15 + 4 unequal charges on the sphere S² with the Coulomb repulsion 1/r

19 classical particles lie on the unit sphere in ℝ³: 15 of kind A with charge q = 1 and 4 of kind B with charge q = 3. A pair at chord distance r has the energy qq′ times 1/r. Enclose the lowest total energy E₀.

Bounds are rounded outwards (lower ones down, upper ones up). Unless stated otherwise, gaps come from the printed bounds.

With t = x·y = 1 − r²/2, two unit charges have f(t) = 1/(2 − 2t)^(1/2). The zonal polynomials of S² are P₁ = t, P₂ = (3t² − 1)/2, P₃ = (5t³ − 3t)/2, P₄ = (35t⁴ − 30t² + 3)/8, … By the addition theorem, Σ_ij z_i z_j P_k(t_ij) ≥ 0 for any weights z.

First take z = q. Then any h = Σ c_k P_k ≤ f with c₁, c₂, … ≥ 0 gives E₀ ≥ [729c₀ − 51h(1)]/2, as Σq = 27 and Σq² = 51. That is the Delsarte–Yudin problem for M = 243/17 ≈ 14.294 equal particles. If their low multipoles vanished, a particle's partners would have Σ t^j = M⟨t^j⟩ − 1, with the uniform average ⟨t^j⟩, that is −1, 3.7647, −1, 1.8588, −1, 1.042, … The best h of degree m touches f at the nodes t of their Gauss or Radau rule, with weights w, and proves 25.5 Σ w f. The table uses the unrounded t and w.
m | t (w) | f(t) | lower bound
1 | −0.075 (13.29) | 0.6819 | 231.1
2 | −1 (3.26), 0.225 (10.04) | 0.5000, 0.8032 | 247.0
3 | −0.624 (6.37), 0.430 (6.92) | 0.5548, 0.9367 | 255.49
4 | −1 (1.34), −0.395 (6.34), 0.506 (5.62) | 0.5000, 0.5986, 1.006 | 257.93
5 | −0.849 (2.75), −0.250 (5.47), 0.533 (5.07) | 0.5200, 0.6323, 1.035 | 258.53

A single h touches f at the same t for all pairs, whatever their charges. Instead give pairs of the kinds a and b their own h_ab = c_ab + Σ G_k[a, b] P_k ≤ f. If the matrices G_k are positive semidefinite, each multipole term T_k = ½ Σ_ij q_i q_j G_k[a_i, a_j] P_k(t_ij) is nonnegative, and E is a constant plus Σ_pairs qq′(f − h_ab) + Σ T_k. A certificate of degree 4, checked in interval arithmetic, is
h_AA = 0.85136 + 0.6028 P₁ + 0.3824 P₂ + 0.2166 P₃ + 0.0855 P₄
h_AB = 0.83579 + 0.5372 P₁ + 0.2961 P₂ + 0.1311 P₃ + 0.0364 P₄
h_BB = 0.81439 + 0.4788 P₁ + 0.2293 P₂ + 0.0804 P₃ + 0.0155 P₄
The G_k pass an exact positivity test, with determinants 3.7×10⁻⁵, 9.1×10⁻⁶, 0.00023, 2.9×10⁻⁷. The constant is qq′c_ab for each pair, less ½q² Σ_k G_k[a, a] for each particle:
E₀ ≥ 105 × 0.85136 + 180 × 0.83579 + 54 × 0.81439 − 7.5 × 1.2873 − 18 × 0.804 = 259.68531.

Semidefinite programs give the best certificates. The middle columns are the dual optimum's nearest shell with at least 0.05 partners, as t (partners), and are uncertified.
degree | A around A | A around B | B around B | lower bound | seconds
1 | −0.006 (14) | −0.086 (15) | −0.173 (3) | 231.4 | 0.09
2 | 0.321 (11.15) | 0.207 (10.45) | 0.075 (2.68) | 247.6 | 0.1
4 | 0.649 (5.67) | 0.465 (6.45) | 0.242 (1.73) | 259.71 | 0.2
5 | 0.711 (4.22) | 0.487 (6.66) | 0.216 (1.44) | 261.084 | 0.2
7 | 0.725 (3.15) | 0.538 (6.97) | −0.336 (2.99) | 261.721 | 0.4
12 | 0.723 (3.19) | 0.545 (6.76) | −0.269 (2.67) | 261.758 | 0.6
20 | 0.723 (3.18) | 0.545 (6.75) | −0.273 (2.69) | 261.760 | 1.1

The best of 800 numerical descents (point group C3v) has its nearest pairs in these ranges (up to four in a row).
pairs | t (partners) | energy of all such pairs
A around A | 0.77 to 0.65 (3.2), 0.23 to 0.17 (2), 0.06 to −0.01 (2), −0.23 (0.8) | 84.033
A around B | 0.59 to 0.57 (3.75), 0.51 to 0.48 (3), 0.04 to −0.02 (2.25), −0.1 (1.5) | 144.519
B around B | −0.2 (1.5), −0.44 (1.5) | 33.338
So 261.760 ≤ E₀ ≤ 261.890. Relative to the correlation energy (the 77.11 saved over random positions), the gap is 4.4% with a single h of degree 5, and with matrices 40% at degree 1, 19% at 2, 2.8% at 4, 1.0% at 5, 0.22% at 7, 0.17% at 12 and 0.17% at 20.

From unrounded values, the last gap comes from f − h on AB pairs (27%), T₇ (21%), f − h on AA pairs (18%), T₆ (9%) and other terms, each no larger (25% in all). In the degree-20 certificate, the top eigenvectors of G₁, G₂, …, times the charges, weight a B 2.56, 2.13, 1.6, 0.99, 0.3, −0.49, −1.37 times as much as an A, against the charge ratio 3.